The mixture A₄BC in a one-dimensional trap, with contact forces

Four bosons A of mass 1, one particle B of mass 1 and one particle C of mass 1 move in ℝ, each with p²/2m + ½mx² (ħ = ω = 1). A pair at distance r has V = 0.5δ(r) for AA, V = −0.5δ(r) for AB, V = 0.25δ(r) for AC and V = δ(r) for BC. E is the ground-state energy.

Bounds, including those on the pairs' levels, are rounded outwards (lower ones down, upper ones up). The gap and percentages come from the printed numbers.

The total mass is 4 + 1 + 1 = 6. Post's identity makes H − 1/2 a sum of pair terms ½wp² + ½kr² + V, with k = mm′/6 and w = (m + m′)²/(6mm′). For gδ(r) the lowest level is η√(wk), where 2Γ(¾ − η/2)/Γ(¼ − η/2) = −γ and γ = g/(w³k)^¼.
pair | number | k | w | √(wk) | γ | η | level ≥
AA | 6 | 1/6 | 2/3 | 0.3333 | 1.0607 | 0.9084 | 0.3027
AB | 4 | 1/6 | 2/3 | 0.3333 | −1.0607 | −0.4153 | −0.1385
AC | 4 | 1/6 | 2/3 | 0.3333 | 0.5303 | 0.7450 | 0.2483
BC | 1 | 1/6 | 2/3 | 0.33333 | 2.1213 | 1.09991 | 0.3666
So E ≥ 0.5 + 6 × 0.3027 − 4 × 0.1385 + 4 × 0.2483 + 0.3666 = 3.1220.

The internal kinetic energy of A₄ can be reshared, since any normalized mix of pᵢ − P/N, pⱼ − P′/N′ and two species' relative momentum is conjugate to r, with P and P′ their total momenta. A share s from N bosons of total mass M gives like pairs w = 4s/M, and n unlike pairs √w = Σ√(s(N − 1)²/Mn) + √((M + M′)²/6MM′n). A gives 0.479 (was 2/3) to AA, 0.442 (was 1/6) to AB and 0.079 (was 1/6) to AC (20 ms to optimize).
pair | w, rounded down | √(wk) | γ | η | level ≥
AA | 0.479 × 1 ≥ 0.47900 | 0.2825 | 1.359 | 0.9763 | 0.2758
AB | [√(0.442 × 9/16) + √(25/96)]² ≥ 1.0179 | 0.4119 | −0.7722 | −0.0938 | −0.0387
AC | [√(0.079 × 9/16) + √(25/96)]² ≥ 0.52000 | 0.2944 | 0.6390 | 0.7839 | 0.2307
BC | 2/3 ≥ 0.66666 | 0.33333 | 2.1213 | 1.09991 | 0.3666
Now E ≥ 0.5 + 6 × 0.2758 − 4 × 0.0387 + 4 × 0.2307 + 0.3666 = 3.2894.

From above take exp(−½Σar²), with a = 0.098 for AA, 0.26 for AB, 0.13 for AC and 0.029 for BC. A pair has ⟨r²⟩ = (1/2)R and ⟨δ⟩ = 1/√(πR), where R is its resistance in a network of conductances a. Modes within A have stiffness 4 × 0.098 + 1 × 0.26 + 1 × 0.13 = 0.782. Energies are rounded up.
pair | R | (1/4)a(1/m + 1/m′) | (1/4)kR | ⟨V⟩ | all such pairs
AA | 2/0.782 ≈ 2.558 | 0.0490 | 0.1066 | 0.1764 | 1.9920
AB | (3/4)/0.782 + 1/1.067 ≈ 1.896 | 0.1300 | 0.0790 | −0.2048 | 0.0168
AC | (3/4)/0.782 + 1/0.5482 ≈ 2.783 | 0.0650 | 0.1160 | 0.0846 | 1.0624
BC | 1/0.37567 ≈ 2.6619 | 0.0145 | 0.1110 | 0.3459 | 0.4714
With the centre of mass, E ≤ 4.0426.

So 3.2894 ≤ E ≤ 4.0426. The gap 0.7532 is 29% of the trial state's Σ|⟨V⟩| = 2.56, and resharing closed 18% of Post's. Gaussians of the unrounded widths overshoot the reshared levels by totals of 0.3241 for AA, 0.1885 for AB, 0.0665 for AC and 0.1529 for BC, leaving 0.0212 for the trial state's extra kinetic energy and rounding. Repulsion wins, as E is above the free 3.

Changing only AB gives:
V for AB | A's share to AB | Post | reshared | upper
0.5δ(r) | 0.17 | 4.886 | 4.888 | 5.477
−0.25δ(r) | 0.29 | 3.849 | 3.876 | 4.439
−δ(r) | 0.676 | 0.745 | 1.793 | 3.160